Four spin-½ electrons on Haldane's sphere at 2l = 5 with Coulomb repulsion, total spin 0

N = 4 spin-½ electrons share the 6 orbitals of one Landau level on a sphere, a finite shell with l = 5/2. That is the value 2l = (3/2) N − 1 of the singlet ν = 2/3 state. With n_m the number of pairs of angular momentum 2l − m (spin triplets for odd m, singlets otherwise), and Haldane's pseudopotentials V_m as coefficients,
H = 1.0451 n₀ + 0.5475 n₁ + 0.4322 n₂ + 0.3814 n₃ + 0.3559 n₄ + 0.345 n₅.
These are the rounded values for 1/r (in units of e²/εℓ) in the n = 0 Landau level, with r the chord in magnetic lengths ℓ and radius √(5/2). There is no neutralizing background. Bound the lowest energy E with total spin S = 0.

Bounds are rounded outwards (lower ones down, upper ones up), and the certificate's constant down. Gaps come from the printed numbers.

The 6 numbers n_m ≥ 0 sum to 6, of which S(S + 1)/2 + 3N(N − 2)/8 = 3 are triplets. Spread evenly over the pair states they give 3.6629, the mean energy of all 105 states with S = S_z = 0. The best S = 0 vector in 29 occupation states (7 ms) gives E ≤ 2.6558. Gaps to the upper bound are given as shares of the 1.0071 gained below that mean.

Minimizing ⟨H⟩ over mean n_m, under conditions that every state obeys, bounds E from below. The rank-k density multipole has the square G_k = 4 + 2 Σ R_k(m) n_m ≥ 0, where the 6j symbol in R_k(m) = 6(−1)^m{5/2 5/2 5−m; 5/2 5/2 k} makes it a polynomial in x = (5 − m)(6 − m)/17.5 − 1: R₁ = x, R₂ = (105 x² + 6 x − 35)/64. The spin density gives G′_k = 12 + 2 (Σ_triplet − 3 Σ_singlet) R_k n_m ≥ 0.
With G₁ alone, the minimum 2.6306 has n₁ = 8/7, n₂ = 3 and n₃ = 13/7, where R₁ ≈ 0.143, −0.314, −0.657 and G₁ = 0.
Each row gives the bound, and the multipole that its minimum violates most (relative to its constant term), both from unrounded n_m.
conditions | E ≥ | gap | worst multipole | time
G_k, k ≤ 1 | 2.6306 | 2.5% | all ≥ 0 | <1 ms
all G_k, G′_k | 2.6306 | 2.5% | all ≥ 0 | <1 ms
Onsager's choice, subtracting the potential's own multipole expansion, gives 2.2558 (gap 40%).

A rounded certificate for the full linear program subtracts
0.104 G₁ + 0.02 (triplets − 3)
from H, leaving the constant −0.35600 and pair energies ≥ 0.49757. So E ≥ 6·0.49757 − 0.35600 ≥ 2.6294. The best trial state's excess of 0.0264 over that sits, by unrounded values, in n₅ (64%) and n₄ (32%), with the other 4% in smaller terms. The unrounded certificate, which isn't printed, proves the stronger 2.6306.

For cubic O, O†O + OO† has no three-body part, so it constrains the n_m too. Its positivity for O = a†a†a† (T1: 10 blocks up to 2×2, 10 ms) leaves the bound as it is. Adding O = a†a†a (T2: 15 blocks up to 6×6, 30 ms) gives 2.6482 (gap 0.75%). In all, 2.6482 ≤ E ≤ 2.6558, with the lower bound from the run with T2, whose own certificate isn't printed.

The mean n_m at each optimum, and the structure factor from all the unrounded n_m (uncertified):
m | x | spread evenly | linear program | + T1, T2 | best trial
0 | 0.71 | 1.57 | 0 | 0.00 | 0.0007
1 | 0.14 | 1.80 | 1.14 | 1.44 | 1.49
2 | −0.31 | 1.00 | 3.00 | 2.60 | 2.80
3 | −0.66 | 1.00 | 1.86 | 1.54 | 1.04
4 | −0.89 | 0.43 | 0 | 0.40 | 0.20
5 | −1.00 | 0.20 | 0 | 0.02 | 0.47
G_k/4 for k = 1, …, 5, linear program: 0, 0.19, 1.69, 1.12, 0.83.
+ T1, T2: 0.00, 0.32, 1.41, 1.06, 0.99.
Best trial: 0.00, 0.40, 1.14, 1.47, 0.80.

The same conditions, spin by spin:
S | E ≥ | E ≤
0 | 2.6482 | 2.6558
1 | 2.6586 | 2.7118
2 | 2.7023 | 2.7382
So the ground state has S = 0. A Zeeman term −B S_z forces S = 2 when B > 0.0796, and can't when 0 ≤ B < 0.0232.